Temple and Lehmann bounds for the Cornell potential for charmonium in the s wave

In the continuum in three dimensions, H = −0.625∇² + V(r), in GeV and GeV⁻¹, for two quarks of mass 1.6, with V(r) = −0.6/r + 0.15r. Bound the lowest level E with ℓ = 0, using N-term polynomials in r times r e^(−0.8r) or in r² times r e^(−0.175r²) as reduced radial functions. Errors are relative to the kinetic energy.

Bounds are rounded outwards (lower ones down, upper ones up), and Temple's parameter ρ is rounded down. Errors and the gap come from the printed numbers.

Temple's bound, E ≥ ⟨H⟩ − σ²/(ρ − ⟨H⟩) with σ² = ⟨H²⟩ − ⟨H⟩², follows from (H − E)(H − ρ) ≥ 0. It needs a ρ above ⟨H⟩ and no higher than the rest of this sector's spectrum. Interval arithmetic shows V ≥ 0.8396 − 1.775/r. That Coulomb potential, a constant plus 0.625[−b/r] with b = 2.84, adds 0.625[−b²/(2n + 2)²] to that constant for n nodes. It therefore has its second level at 0.8396 + 0.625[−(2.84/4)²] ≈ 0.5245, so take ρ = 0.52. For reference, node counting gives 0.188301239 < E < 0.188301240, with a kinetic energy near 0.364. The tables give the N-term Ritz upper bound, that state's variance and Temple bound, and Lehmann's lower bound. Brackets give errors from the middle of the node count's interval.

For u = r e^(−0.8r), Hu/u = 0.4/r − 0.4 + 0.15r. ⟨1/r⟩ = 4/5 = 0.8 and ⟨r⟩ = 15/8 = 1.875, so ⟨H⟩ ≈ 0.201250. The square is 0.16/r² − 0.32/r + 0.28 − 0.12r + 0.0225r², so ⟨H²⟩ ≈ 0.20480 − 0.25600 + 0.28000 − 0.22500 + 0.10547 ≈ 0.10927 and σ² ≈ 0.06877. Temple subtracts 0.06877/0.3188 ≈ 0.2157.
With u normalized and ru added, the matrices of 1, H and H² are S ≈ [[1, 1.875], [1.875, 4.6875]], H ≈ [[0.20125, 0.353125], [0.353125, 1.69727]] and G ≈ [[0.109269, −0.12616], [−0.12616, 1.55377]]. From the unrounded entries, Ritz's equation is λ² − 1.12333λ + 0.185069 ≈ 0. Lehmann's bound, the best Temple bound in the span, is the root below ρ of det(G − ρH − λ(H − ρS)), here λ² − 3.99697λ + 0.615914 ≈ 0.
N | Ritz | its σ² | its Temple bound | Lehmann
1 | 0.202 (3.8%) | 0.0688 | −0.015 (56%) | −0.015 (56%)
2 | 0.201 (3.5%) | 0.0520 | 0.037 (42%) | 0.160 (7.8%)
3 | 0.18941 (0.30%) | 0.00188 | 0.1837 (1.3%) | 0.1859 (0.66%)
4 | 0.18843 (0.035%) | 0.00199 | 0.1824 (1.6%) | 0.1869 (0.38%)
6 | 0.188313 (0.0032%) | 0.0000576 | 0.18813 (0.047%) | 0.188242 (0.016%)
8 | 0.18830188 (0.00018%) | 0.0000162 | 0.188253 (0.013%) | 0.1882926 (0.0024%)
At N = 8 (50 ms), the Ritz state's innermost 1% of probability carries 84% of σ², and its outermost 1% carries 3%. The node count's ρ = 0.752 would take Lehmann's bound to 0.18830052 (0.00020%).

For u = r e^(−0.175r²), Hu/u = −0.6/r + 0.65625 + 0.15r − 0.0765625r². ⟨1/r⟩ = √35/(5√π) ≈ 0.66755812, ⟨r⟩ = 4√35/(7√π) ≈ 1.9073089 and ⟨r²⟩ = 30/7 ≈ 4.2857143, so ⟨H⟩ ≈ 0.213686. The square is 0.36/r² − 0.7875/r + 0.2506640625 + 0.28875r − 0.07798828125r² − 0.02296875r³ + 0.00586181640625r⁴, so ⟨H²⟩ ≈ 0.25200 − 0.52570 + 0.25066 + 0.55074 − 0.33424 − 0.25033 + 0.17944 ≈ 0.12257 and σ² ≈ 0.07691. Temple subtracts 0.07691/0.3063 ≈ 0.2511.
Adding r²u gives S ≈ [[1, 4.28571], [4.28571, 30.6122]], H ≈ [[0.213686, 0.959201], [0.959201, 14.8396]] and G ≈ [[0.122571, 0.37862], [0.37862, 11.6832]]. From the unrounded entries, Ritz's equation is λ² − 1.07468λ + 0.183828 ≈ 0. Lehmann's is λ² − 1.19643λ − 0.0241984 ≈ 0.
N | Ritz | its σ² | its Temple bound | Lehmann
1 | 0.214 (7.1%) | 0.0769 | −0.038 (62%) | −0.038 (62%)
2 | 0.214 (7.1%) | 0.0789 | −0.044 (64%) | −0.020 (57%)
3 | 0.199 (2.9%) | 0.0682 | −0.014 (56%) | 0.036 (42%)
4 | 0.1970 (2.4%) | 0.0676 | −0.013 (55%) | 0.036 (42%)
6 | 0.1932 (1.3%) | 0.0617 | 0.004 (51%) | 0.051 (38%)
8 | 0.1916 (0.91%) | 0.0572 | 0.017 (47%) | 0.060 (35%)
At N = 8 (60 ms), the Ritz state's innermost 1% of probability carries 82% of σ², and its outermost 1% carries 1%.

With ρ = 0.52, the tables give at best 0.1882926 ≤ E ≤ 0.18830188, a gap of 0.0025%.